Casimir inequalities for the spin-½ Heisenberg strip of corner-sharing triangles with pendant spins

Each cell n ∈ ℤ has spins aₙ, bₙ and cₙ of length ½ (ħ = 1), and

H = Σₙ [aₙ·bₙ + bₙ·aₙ₊₁ + aₙ·aₙ₊₁ + bₙ·cₙ].

Bound the ground-state energy per cell, e, in exact rationals by adding angular momenta.

Bounds and percentage ranges are rounded outwards (lower ends down, upper ends up). The gap and percentages come from the printed bounds.

Averaged over n, let x = ⟨aₙ·bₙ + bₙ·aₙ₊₁⟩/2, y = ⟨aₙ·aₙ₊₁⟩ and z = ⟨bₙ·cₙ⟩, so that e = 2x + y + z. A block here is two groups of spins, with one coupling inside each and one between them. The pairs in a group of total length A add up to [A(A + 1) − Σs(s + 1)]/2, and groups of lengths A ≥ B have a scalar product in [−B(A + 1), AB]. A block's lowest level, averaged over its images under the lattice's symmetries, is a linear inequality on the means, and a linear program combines these.

Single bonds give x ≥ −3/4, y ≥ −3/4 and z ≥ −3/4, so e ≥ −3/2 − 3/4 − 3/4 = −3.

Blocks of three spins:
- (a₁ + b₁ + a₂)² ≥ 3/4 (spin ½ or more) puts its three pairs' sum at or above (3/4 − 3×3/4)/2, so 2x + y ≥ −3/4 (the last optimum had −9/4).
Then e = (2x + y) + z ≥ −3/4 − 3/4 = −3/2 = −1.5. An optimal point is x = −1/8, y = −1/2, z = −3/4. Such blocks of four, five or six gain nothing in x, y and z alone.

Bring in the uncoupled p = ⟨aₙ·cₙ + cₙ·aₙ₊₁⟩/2, which must cancel in the end:
- With a₁ + c₁ + a₂ of length ½ or 3/2, 3 b₁·(a₁ + c₁ + a₂) + a₁·c₁ + a₁·a₂ + c₁·a₂ is at least −9/4 − 3/4 = −3 or −15/4 + 3/4 = −3, so 6x + y + 3z + 2p ≥ −3.
- a₂·(a₁ + a₃) ≥ −½×(1 + 1), so y ≥ −1/2.
- With a₁ + a₂ of length 0 or 1, −2 c₁·(a₁ + a₂) + a₁·a₂ is at least 0 − 3/4 = −3/4 or −1 + 1/4 = −3/4, so y − 4p ≥ −3/4.
Then e = (1/3)(6x + y + 3z + 2p) + (1/2)y + (1/6)(y − 4p) ≥ −1 − 1/4 − 1/8 = −11/8 = −1.375. An optimal point is x = −1/16, y = −1/2, z = −3/4, p = 1/16.

All two-group blocks of up to six among seven consecutive spins (ordered a₁, b₁, c₁, a₂, …), with 13 unknowns, stay at −11/8. The uncoupled p was picked with hindsight, by trying subsets of the means in this program's certificate.

From above, take products of blocks in which two groups at full length are coupled to their least total spin. The projection theorem gives the moments, and a bond between blocks has their product. Periods of 1, 2 and 3 cells were searched.
- Single spins, repeated every cell: point a₁, c₁ up and b₁ down. Then x = −1/4, y = 1/4 and z = −1/4, so e ≤ −1/2 = −0.5.
- Pairs, repeated every two cells: couple a₁ with a₂ to a singlet, so that ⟨a₁·a₂⟩ = −3/4; likewise b₁ with c₁; likewise b₂ with c₂. Then x = 0, y = (−3/4 + 0)/2 = −3/8 and z = −3/4, so e ≤ −9/8 = −1.125.
- Up to five spins: nothing lower was found.

Numerically, locally translation-invariant density matrices on 11 spins certify e ≥ −1.305 (0.7 s for the best cluster tried), and a matrix-product state of bond dimension 32 certifies e ≤ −1.275 (0.8 s). The gap between the rational bounds −11/8 and −9/8 is 0.250, about 20% of |e| ≈ 1.275. By the numerical bounds, the rational lower bound's own error is 28 to 40% of that gap.

The matrix-product state has x = −0.093, y = −0.387, z = −0.702 and p = 0.070 (uncertified). Its excess over −11/8, which includes its own error, is the sum of each inequality's slack times its multiplier:

inequality | slack | multiplier | product
6x + y + 3z + 2p ≥ −3 | 0.089 | 1/3 | 0.030
y ≥ −1/2 | 0.113 | 1/2 | 0.057
y − 4p ≥ −3/4 | 0.083 | 1/6 | 0.014

These products, from the rounded means, add up to 0.101.